Bose–Bose mixture on the triangular lattice at filling 3/4 + 1/4

Each site of the infinite triangular lattice holds any number of bosons a and b, with n = n_a + n_b. A site has 6 neighbours.
H = −Σ_⟨ij⟩ K_ij + Σ u_i, with K_ij = a_i†a_j + ¼b_i†b_j + h.c. and u = 15n_a(n_a − 1) + 15n_b(n_b − 1) + (45/2)n_a n_b.
Bound e, the lowest energy per site at mean density ⟨n_a⟩ = 3/4 and ⟨n_b⟩ = 1/4.

Bounds and percentage ranges are rounded outwards (lower ends down, upper ends up), and the tail's coefficients down. Gaps and other percentages come from the printed numbers.

Anderson's bound writes H as a sum of overlapping cluster Hamiltonians h, each at least its lowest level. A chemical potential handles the density: replacing u by v = u − 1.79n_a − 3.73n_b shifts e by −2.275. Each h conserves N = Σ n, so small N can be diagonalized (levels at or near the minimum are rounded down, to certified floors). For the tail of large N, h is bounded by a sum of one-site floors, since K_ij ≤ κ_i + κ_j with κ = n_a + ¼n_b, and minimizing over the composition gives u ≥ (105/8)n² − 15n. Of the coefficients of n_a and n_b, the lower is used for n.
A bond has h = −K₁₂ + (1/6)(v₁ + v₂). On |a, b⟩, |ab, 0⟩ (symmetrized) it is [−0.92, −5/4; −5/4, 2.83]. For N = 0…2 the lowest levels, with their (N_a, N_b), are 0, −1.2984 (1, 0), −1.2985 (1, 1). For whole n the floor is 2.1875n² − 3.7984n ≥ 3n − 4.8468 on each end, so h ≥ 3N − 9.6936, which is at least −0.6936 from N = 3 on. So e ≥ 2.275 + 3 × (−1.2985) ≥ −1.621.

For the star of bonds around a site, let h be 0.69u − 8.56n_a − 8.96n_b at the centre, plus the mean of 0.31u − 1.47n_a − 1.79n_b − 3K over its 6 neighbours. For N = 0…10 the lowest levels, with their (N_a, N_b), are 0, −8.971 (0, 1), −9.438 (1, 1), −9.887 (3, 0), −10.302 (4, 0), −10.604 (5, 0), −10.777 (6, 0), −10.7846 (0, 7), −10.194 (6, 2), −9.493 (5, 4), −8.704 (5, 5), and none is below −7.835 from there to N = 15. For whole n the floor is 9.05625n² − 21.91n ≥ 2n − 14.854 on the centre and 0.67812n² − 1.52n ≥ 2n − 4.45692 on each of 6 tips, so h ≥ 2N − 41.596, which is at least −9.596 from N = 16 on. The stars add up to H with u replaced by u − 10.03n_a − 10.75n_b, so e ≥ 10.21 − 10.7846 ≥ −0.575.

Trial states bound e from above. The best Gutzwiller product of one-site states that was found has probabilities P(0), P(1), … ≈ 0.019, 0.962, 0.019, <0.001, … with |⟨a⟩| = 0.29 and |⟨b⟩| = 0.15. From its unrounded amplitudes, on-site energy 0.509 and hopping −0.527 give e ≤ −0.018. Products of clusters of 2 sites, holding 1/6 of the bonds, give −0.060. Those of 3 sites, holding 1/3 of the bonds, give −0.113.

In the table, a cluster's bonds first have equal weights within a class, each with its share of its ends. Then each u, n_a, n_b and bond gets its own weight. The chemical potential is optimized for every entry. Sectors up to the listed N are certified one by one, on symmetric states, which hold the lowest level by Perron–Frobenius. Gaps from the reweighted bounds to −0.113 are relative to T = 0.429, the size of the hopping energy in the cluster product.
clusters | sites | N ≤ | states in the largest sector | e ≥ (equal) | e ≥ (reweighted) | gap | seconds
bonds | 2 | 18 | 50 | −1.621 | −1.621 | 352% | 0.6
pairs of adjacent bonds | 3 | 6 | 52 | −1.200 | −1.112 | 233% | 0.3
triangles | 3 | 6 | 19 | −1.110 | −1.110 | 232% | 0.09
two triangles on one bond | 4 | 8 | 349 | −0.911 | −0.875 | 178% | 1
stars | 7 | 15 | 19299 | −0.637 | −0.571 | 107% | 49

Once averaged over the lattice's symmetries, a state has the same ⟨n⟩, ⟨u⟩ and ⟨K⟩ throughout each class, and reweighting exploits that. The optimum of the equally weighted stars has these uncertified averages:
part | averages | its best share of the class's u or K
α: 1 site of degree 6 | ⟨n⟩ = 1.00, ⟨u⟩ = 1.18 | 0.69
β: 6 sites of degree 1 | ⟨n⟩ = 1.00, ⟨u⟩ = 0.56 | 0.31
6 bonds α–β | ⟨K⟩ = 0.50 | 1.00
After reweighting, ⟨u⟩ = 0.95 on sites and ⟨K⟩ = 0.51 on bonds. Leaving the weights of n or of u unoptimized gives −0.607 or −0.637. With all weights free, also making equivalent sites agree on every P(n) up to n = 4 adds nothing visible. At the reweighted optimum (−0.571) the 7-site cluster has N = 7 (other N have weight under 0.01), and P(n) ≈ 0.031, 0.938, 0.031, <0.001, … on a site of degree 6, against 0.012, 0.977, 0.011, <0.001, … in the cluster product. Thus −0.571 ≤ e ≤ −0.113, and the Gutzwiller bound is too high by 22% to 129% of T.

With the hopping scaled by s, using reweighted two triangles on one bond:
s | e ≥ | Gutzwiller e ≤
1/4 | −0.043 | 0.000
1/2 | −0.187 | 0.000
3/4 | −0.459 | 0.000
5/4 | −1.434 | −0.328
3/2 | −2.114 | −0.882
2 | −3.742 | −2.380
As e is concave in s, the true hopping energy at s = 1 is at least (−3.742 + 0.113)/1 = −3.629 and at most (−0.113 + 0.043)/0.75 < −0.093.